Barta and Temple with polynomials for a Coulomb-plus-quadratic potential in a disc

(a) A particle in the unit disc, with ψ = 0 on the boundary, has H = −∇² + V with V = 30r² − 1/r (ħ²/2m = 1). E₀ is its lowest energy with angular momentum ℓ = 1. Enclose E₀.
(b) As in (a), with V = 30r² − 6/r.

Bounds are rounded outwards (lower ones down, upper ones up), the second level without V is rounded down, and energy variances are rounded up. Gaps and percentages come from the rounded numbers as printed.

(a) Writing ψ = re^(iθ)f(r) makes f a radial function in 4 dimensions, with ∇²f = f″ + 3f′/r and weight r³.

If f > 0 inside, Barta's inequality gives E₀ ≥ inf U, where U = Hf/f.

For f = (1 − r)(1 − 3r/5) = 1 − 8r/5 + 3r²/5, Hf = 19/(5r) − 16/5 − 3r/5 + 30r² − 48r³ + 18r⁴, and
  r(5 − 3r)(U − 18) = 19 − 87r + 54r² + 150r³ − 90r⁴ = 90r(r − 1/3)²(1 − r) + 124(r − 97/248)² + 15/496 ≥ 0
so E₀ ≥ 18.

Without V the second level of this sector is j² > 49, with j the second zero of the Bessel function of order 1. As for hydrogen, −(1/20)∇² − 1/r ≥ −(1/3)²/(1/20) = −20/9, which leaves 19/20 of the kinetic energy. As
  V + 1/r = 30r² ≥ 0
H's second level is E₁ ≥ 931/20 − 20/9 > 44 = ρ. If E₁ ≥ ρ, then (H − E₀)(H − ρ) ≥ 0, so a state of mean energy η < ρ and variance σ² gives Temple's bounds η − σ²/(ρ − η) ≤ E₀ ≤ η.

For f = 1 − 5r/3 + 2r²/3, (H − 22)f = 4/r − 77/3 + 36r + 46r²/3 − 50r³ + 20r⁴. Averaging over the normalized measure, ⟨rⁿ⟩ = 4/(n + 4). Then
  ‖f‖² = ⟨1 − 10r/3 + 37r²/9 − 20r³/9 + 4r⁴/9⟩ = 1 − 8/3 + 74/27 − 80/63 + 2/9 = 5/189
  (f, (H − 22)f) = ⟨4/r − 97/3 + 733r/9 − 556r²/9 − 464r³/9 + 1022r⁴/9 − 200r⁵/3 + 40r⁶/3⟩ = 16/3 − 97/3 + 2932/45 − 1112/27 − 1856/63 + 511/9 − 800/27 + 16/3 = −8/945
  ‖(H − 22)f‖² = ⟨16/r² − 616/(3r) + 8521/9 − 5176r/3 + 980r²/9 + 11492r³/3 − 39524r⁴/9 − 280r⁵/3 + 9340r⁶/3 − 2000r⁷ + 400r⁸⟩ = 32 − 2464/9 + 8521/9 − 20704/15 + 1960/27 + 45968/21 − 19762/9 − 1120/27 + 3736/3 − 8000/11 + 400/3 = 159/385
so η = 22 + (−8/945)/(5/189) = 542/25 and σ² = (159/385)/(5/189) − (8/25)² < 15.6. Thus E₀ ≥ 542/25 − 15.6/(44 − 542/25) = 48781/2325 > 20.98.

So 20.98 ≤ E₀ ≤ 21.68, a gap of 4.5% of the kinetic energy (15.7). Numerically (uncertified) E₀ ≈ 21.524. On the same scale the lower bounds 18.00 and 20.98 miss it by 22% and 3.5%, and the upper by 0.99%.

(b) For f = (1 − r)(1 − 79r/50 + 18r²/25) = 1 − 129r/50 + 23r²/10 − 18r³/25, Hf = 87/(50r) − 73/25 − 3r + 858r²/25 − 387r³/5 + 69r⁴ − 108r⁵/5, and
  r(1 − r)(50 − 79r + 36r²)(U − 63/8) = 87 − 2159r/4 + 6927r²/8 + 6483r³/8 − 7173r⁴/2 + 3450r⁵ − 1080r⁶ = (r − 2/5)²[r(r − 2/3)²(1146 − 1080r) + (6631/10)(r − 7/8)² + (95773/3200 − 2116r/75)] + (1227/1250 − 2423r/2500) ≥ 0
so E₀ ≥ 63/8 > 7.87.

As for hydrogen, −(1/3)∇² − 6/r ≥ −2²/(1/3) = −12, which leaves 2/3 of the kinetic energy. As
  V + 6/r = 30r² ≥ 0
H's second level is E₁ ≥ 98/3 − 12 > 20 = ρ.

For f = 1 − 7r/3 + 11r²/6 − r³/2, (H − 9)f = 1/r − 29/3 + 35r/2 + 33r²/2 − 131r³/2 + 55r⁴ − 15r⁵. Averaging over the normalized measure, ⟨rⁿ⟩ = 4/(n + 4). Then
  ‖f‖² = ⟨1 − 14r/3 + 82r²/9 − 86r³/9 + 205r⁴/36 − 11r⁵/6 + r⁶/4⟩ = 1 − 56/15 + 164/27 − 344/63 + 205/72 − 22/27 + 1/10 = 97/7560
  (f, (H − 9)f) = ⟨1/r − 12 + 377r/9 − 383r²/9 − 805r³/12 + 688r⁴/3 − 815r⁵/3 + 2023r⁶/12 − 55r⁷ + 15r⁸/2⟩ = 4/3 − 12 + 1508/45 − 766/27 − 115/3 + 344/3 − 3260/27 + 2023/30 − 20 + 5/2 = 0
  ‖(H − 9)f‖² = ⟨1/r² − 58/(3r) + 1156/9 − 916r/3 − 575r²/4 + 11723r³/6 − 37363r⁴/12 + 107r⁵/2 + 22321r⁶/4 − 7700r⁷ + 4990r⁸ − 1650r⁹ + 225r¹⁰⟩ = 2 − 232/9 + 1156/9 − 3664/15 − 575/6 + 23446/21 − 37363/24 + 214/9 + 22321/10 − 2800 + 4990/3 − 6600/13 + 450/7 = 365/6552
so η = 9 and σ² = (365/6552)/(97/7560) = 5475/1261. Thus E₀ ≥ 9 − (5475/1261)/(20 − 9) > 8.60.

So 8.60 ≤ E₀ ≤ 9.00, a gap of 2.2% of the kinetic energy (18.5). Numerically (uncertified) E₀ ≈ 8.910. On the same scale the lower bounds 7.87 and 8.60 miss it by 5.6% and 1.7%, and the upper by 0.49%.